Delsarte–Yudin and Cohn–Woo three-point bounds for 19 particles on the sphere S² with the exponential repulsion exp(−5r)

N = 19 classical particles lie on the unit sphere in ℝ³, and r is the chord between two. The energy E sums exp(−5r) over all 171 pairs, and E₀ is its minimum.

Bounds are rounded outwards (lower ones down, upper ones up). The percentages that pairs and triples leave or close come from the printed bounds, and shares of the slack are rounded so that they add up.

Write exp(−5r) as f(t), with t = x·y = 1 − r²/2. The zonal polynomials of S² are P₁ = t, P₂ = (3t² − 1)/2, P₃ = (5t³ − 3t)/2, P₄ = (35t⁴ − 30t² + 3)/8, P₅ = (63t⁵ − 70t³ + 15t)/8, P₆ = (231t⁶ − 315t⁴ + 105t² − 5)/16, … By the addition theorem, each structure factor S_k = 1 + (2/19) Σ_pairs P_k(t) is a sum of squares. For h = Σ c_k P_k,
E = 180.5 c₀ − 9.5 h(1) + Σ_pairs (f − h) + 9.5 Σ_(k≥1) c_k S_k,
so E₀ ≥ 180.5 c₀ − 9.5 h(1) if h ≤ f and c₁, c₂, … ≥ 0.

Where should h touch f? The uniform moments are ⟨t^j⟩ = 0, 1/3, 0, 1/5, 0, 1/7, 0, … If S₁ to S_m vanished, a particle's 18 partners would have Σ t^j = 19⟨t^j⟩ − 1 = −1, 16/3, −1, 14/5, −1, 12/7, −1, … up to j = m. Rule m, the Gauss or Radau quadrature for these sums, puts w partners at each root t of a polynomial. As f's derivatives are nonnegative, its Hermite interpolant there is an h ≤ f. Each has c_k ≥ 0, and proves E₀ ≥ 9.5 Σ w f. The last column is the rule's own 1 + Σ w P_(m+1)(t), which no real configuration can make negative. All entries are calculated from the unrounded t and w.
m | polynomial | t (w) | f(t) | lower bound | S_(m+1)
1 | 18t + 1 | −1/18 (18) | 0.0006997 | 0.119 | −7.9
2 | (t + 1)(51t − 13) | −1 (4.45), 0.255 (13.55) | 4.540×10⁻⁵, 0.002235 | 0.289 | −8.1
3 | 45t² + 6t − 13 | −0.608 (8.82), 0.475 (9.18) | 0.0001275, 0.005953 | 0.530 | −4.9
4 | (t + 1)(65t² − 14t − 13) | −1 (1.92), −0.352 (8.92), 0.568 (7.16) | 4.540×10⁻⁵, 0.0002684, 0.009569 | 0.674 | −4.3
5 | 50t³ + 15t² − 24t − 3 | −0.804 (4.6), −0.120 (7.62), 0.624 (5.79) | 7.502×10⁻⁵, 0.0005631, 0.01307 | 0.7624 | −1.9
6 | (t + 1)(245t³ + 15t² − 105t − 3) | −1 (0.89), −0.672 (4.98), −0.029 (6.77), 0.639 (5.36) | 4.540×10⁻⁵, 0.0001070, 0.0007684, 0.01430 | 0.7833 | 0.95
At m = 7, 105t⁴ + 140t³ − 30t² − 60t − 3 has a root outside (−1, 1). Rule 6 has S₈ = 6.8, S₉ = −0.86, S₁₀ = −0.66, S₁₁ = 0.30, S₁₂ = 1.0. Imposing S_k ≥ 0 up to k = 22 gives 0.7867.

For an explicit h of degree 5, round the nodes to −0.8, −0.8, −0.1, −0.1, 0.6, 0.6 (doubled where h is tangent). Calculated unrounded and shown to 6 decimals, f's divided differences are
order 0: 0.000076, 0.000076, 0.000601, 0.000601, 0.011423, 0.011423
order 1: 0.0002, 0.000751, 0.002027, 0.015459, 0.063856
order 2: 0.000787, 0.001824, 0.019188, 0.069138
order 3: 0.001481, 0.012403, 0.071357
order 4: 0.007802, 0.04211
order 5: 0.024506
h = 0.000076 + 0.0002(t + 0.8) + 0.000787(t + 0.8)² + 0.001481(t + 0.8)²(t + 0.1) + 0.007802(t + 0.8)²(t + 0.1)² + 0.024506(t + 0.8)²(t + 0.1)²(t − 0.6)
= 0.00079 + 0.001807t + 0.000139t² + 0.012828t³ + 0.037209t⁴ + 0.024506t⁵
= 0.008278 + 0.020006 P₁ + 0.021355 P₂ + 0.016023 P₃ + 0.008505 P₄ + 0.003112 P₅.
Here f − h = (t + 0.8)²(t + 0.1)²(t − 0.6)² f⁽⁶⁾(ξ)/720 ≥ 0, h(1) = 0.07728 and E₀ ≥ 0.760.

Could real particles follow rule 6? Call its shells A, B, C, D. The polynomials ℓ_a = Σ ℓ_ak P_k that are 1 on shell a and 0 on the others are −0.0156 − 0.3281 P₁ − 0.0781 P₂ − 0.7656 P₃, 0.403 − 0.1045 P₁ + 0.9377 P₂ + 1.4453 P₃, 0.2043 − 0.4869 P₁ − 1.6495 P₂ − 0.9584 P₃, 0.4083 + 0.9195 P₁ + 0.7899 P₂ + 0.2787 P₃. Sums of their products would be uniform averages, so a pair in shell c, at t, would carry 19 Σ ℓ_ak ℓ_bk P_k(t)/n_k − ℓ_a(1)δ_bc − ℓ_b(1)δ_ac triangles with the other sides a and b, where n_k = 1, 3, 5, 7 counts harmonics. The table uses the unrounded t and ℓ, and takes each triangle on one of its sides.
ab on c | Gram determinant | count
AA on A | −4 | 0.13
AB on A | −2.795 | −0.293
AC on A | −1.058 | 0.316
AD on A | −0.13 | −0.262
BB on A | −1.806 | 0.689
BC on A | −0.491 | −0.876
BD on A | −0.001 | 5.457
CC on A | −0.003 | 7.138
CD on A | −0.373 | 0.194
DD on A | −1.634 | −0.027
BB on B | −0.961 | −0.317
BC on B | 0.07 | 2.259
BD on B | 0.266 | 1.911
CC on B | 0.546 | 2.239
CD on B | 0.164 | 2.432
DD on B | −0.818 | 0.042
CC on C | 0.998 | 1.48
CD on C | 0.591 | 1.708
DD on C | 0.159 | 1.841
DD on D | 0.297 | 2.001
The count is negative for AB on A, AD on A, BC on A, DD on A and BB on B. The count is positive, although a negative determinant forbids the triangle, for AA on A, AC on A, BB on A, BD on A, CC on A, CD on A and DD on B.

For three distinct particles x, y, z let u = x·y, v = x·z, p = y·z − uv and q = (1 − u²)(1 − v²). The zonal polynomials of the azimuths about x become Q₀ = 1, Q₁ = p, Q₂ = 2p² − q, Q₃ = 4p³ − 3pq, Q₄ = 8p⁴ − 8p²q + q², Q₅ = 16p⁵ − 20p³q + 5pq², … Averaged over triples, M_k[i, j] = 17⟨u^i v^j Q_k⟩ + ⟨u^(i+j) (1 − u²)^k⟩ is positive semidefinite, by the same addition theorem, and the Gram determinant requires q ≥ p². A semidefinite program adds this up to total degree D, and interval arithmetic verifies its bound.
D | moments | nearest shells t (w) with w > 0.06, uncertified | lower bound | seconds
12 | 101 | …, −0.87 (0.7), −0.67 (4.2), −0.16 (3.2), 0.06 (4), 0.64 (5.2) | no gain | 1.9
14 | 146 | …, −0.19 (2.3), 0.03 (4.5), 0.32 (0.3), 0.63 (3.6), 0.67 (1.6) | 0.7903 | 3.1
16 | 203 | …, −0.16 (3.2), 0.07 (3.7), 0.48 (0.5), 0.65 (4.6), 0.71 (0.3) | 0.7939 | 11

The best of 1000 numerical descents has, numerically, the point group C2, 10 kinds of site and the Delaunay coordinations 5 (×12), 6 (×7), with t from −0.992 to 0.702. Its verified energy gives 0.7939 ≤ E₀ ≤ 0.8058. Pairs alone leave 2.4% of the upper bound. Triples close 0% of that at D = 12, 18.8% at D = 14 and 37.7% at D = 16, leaving 1.5%.

At D = 16 the gain over pairs (uncertified) falls to 24% without M₁, 47% without M₂, 40% without M₃, 80% without M₄ and 74% without M₅. It stays above 95% without any one of q ≥ p² and M₀. These tests don't cover the other constraints. S₁ to S₁₀ are 0, 0.0024, 0.00011, 0.0022, 0.00011, 0.090, 1.7, 4.6, 0.44, 0 in the relaxed optimum (where 0 means under 10⁻⁴) and 1.8×10⁻⁷, 0.0032, 0.0045, 0.014, 0.014, 0.15, 2.0, 3.8, 0.71, 0.14 in the trial. On the trial, the certificate's slack comes from penalized triangles (61%), M₁ (11%), M₂ (7%), M₀ (6%) and smaller terms (15%). No pair's slack can exceed the gap, so interval bounds on it show that a ground state has every r ≥ 0.38.